Positive kernels for the spin-3/2 chain with Heisenberg couplings 1/r³

Each site n ∈ ℤ has a spin Sₙ of length 3/2 (ħ = 1), and

H = Σₙ Σᵣ J(r) Sₙ·Sₙ₊ᵣ,

with J(r) = 1/r³ for every r ≥ 1. Bound the ground-state energy per site, e, with no cut-off on the range.

Bounds are rounded outwards (lower ones down, upper ones up), and each term of a lower bound, such as the self-energy, is rounded down. Gaps and percentages come from the printed numbers.

For a block of ℓ adjacent spins with total spin T, let Q(ℓ) = T² ≥ 0. Summed over positions, it holds each pair at distance r < ℓ with weight 2(ℓ − r), and each Sₙ² with weight ℓ. Since J = 1, 1/8, 1/27, 1/64, 1/125, 1/216, … is convex, the numbers a(ℓ) = [J(ℓ − 1) − 2J(ℓ) + J(ℓ + 1)]/2 are positive: a(4) ≈ 0.00689, a(5) ≈ 0.00213, a(6) ≈ 0.000828, a(7) ≈ 0.000376, …. Per site, the sum of a(ℓ)Q(ℓ) over ℓ ≥ 4 is ½G(0) Sₙ² + Σᵣ G(r) Sₙ·Sₙ₊ᵣ, where G equals J for r ≥ 3 and continues inwards along a straight line, G(2) = 101/1728, G(1) = 23/288 and G(0) = 175/1728. G is called a positive kernel because this operator is nonnegative. Odd blocks have half-integer spin and Q ≥ 3/4, so it is even at least (3/4)[a(5) + a(7) + …] ≥ 0.0020.

Taking that operator out of H leaves J − G = 265/288 at r = 1 and 115/1728 at r = 2, and the self-energy −(175/3456) Sₙ² = −875/4608. Apart from that constant, this is the sum of the translates of

K = (265/576) (S₁·S₂ + S₂·S₃) + (115/1728) S₁·S₃,

and so at least K's lowest level per site. The sectors of K begin at −4885/2304 ≈ −2.120 for total spin ½ (2 multiplets), −2005/768 ≈ −2.6107 for 3/2 (4), −3365/2304 ≈ −1.461 for 5/2 (3), 115/768 ≈ 0.150 for 7/2 (2) and 1705/768 ≈ 2.220 for 9/2 (1). So e ≥ −2.6107 − 0.1899 + 0.002 = −2.7986.

A matrix-product state of bond dimension 24, with blocks of over 49 spins bounded piecewise by Cauchy–Schwarz, gives e ≤ −2.641. It has ⟨Q(4)⟩ = 2.31, ⟨Q(5)⟩ = 3.47, ⟨Q(6)⟩ = 2.54, ⟨Q(7)⟩ = 3.44 and ⟨Q(12)⟩ = 2.88. Its Σ a(ℓ)[⟨Q(ℓ)⟩ − min Q(ℓ)] over 4 ≤ ℓ ≤ 49 is 0.0262, which is 17% of the gap from −2.641 down to −2.7986.

Using only blocks with ℓ ≥ 6 gives G(0), …, G(4) ≈ 0.02485, 0.0215, 0.0181, 0.0147, 0.01137, so J − G ≈ 0.9785, 0.1069, 0.0223, 0.0043. Sharing each remaining term unevenly among its copies on five spins gives

K = 0.15 S₁·S₂ + 0.35 S₂·S₃ + 0.3285 S₃·S₄ + 0.15 S₄·S₅ + 0.1069 S₂·S₄ + 0.0223 S₂·S₅ + 0.0043 S₁·S₅.

The lowest sectors of K begin at −2.528 for total spin ½, −2.6594 for 3/2, −2.350 for 5/2 and −1.916 for 7/2. So e ≥ −2.6594 − 0.0466 (self-energy) + 0.0004 (odd blocks) − 0.0003 (rounding of the couplings) = −2.7059.

Below, couplings that fit in a cluster are bounded by minimizing over density matrices with equal left and right marginals. The longer ones are each set to their least value, −3.75 J(r), or absorbed in a kernel that equals J at those distances. It is the straight line, or an optimized one that may hold any squares of weighted sums of 25 adjacent spins and reweight the odd blocks. A gap is the distance to −2.641 as a fraction of |e| ≈ 2.641.

spins | ΣJ beyond the cluster | bond by bond | gap | straight line | gap | optimized | gap | its time
3 | 0.077 | −3.008 | 14% | −2.7986 | 6.0% | −2.790 | 5.6% | 0.2 s
4 | 0.040 | −2.980 | 13% | −2.7986 | 6.0% | −2.790 | 5.6% | 0.3 s
5 | 0.024 | −2.781 | 5.3% | −2.704 | 2.4% | −2.702 | 2.3% | 0.5 s
6 | 0.016 | −2.774 | 5.0% | −2.704 | 2.4% | −2.702 | 2.3% | 6 s

Altogether −2.702 ≤ e ≤ −2.641. The lower bound comes from the table's optimized entry for five spins, by a separate certificate that is not printed. On six spins the optimized kernel leaves a gap of 0.061, 2.2 times smaller than the 0.133 from bounding far bonds one by one. The kernels there, and the uncertified means of Sₙ·Sₙ₊ᵣ, are:

r | J | straight-line G | optimized G | mean with the optimized G | in the trial state
0 | – | 0.0149 | 0.0228 | – | –
1 | 1.0 | 0.0132 | 0.0214 | −2.897 | −2.825
2 | 0.13 | 0.0115 | 0.0186 | 1.983 | 1.800
3 | 0.037 | 0.0098 | 0.0150 | −1.923 | −1.469
4 | 0.016 | 0.0081 | 0.0112 | 1.983 | 1.201
5 | 0.0080 | 0.0063 | 0.0076 | −2.897 | −1.047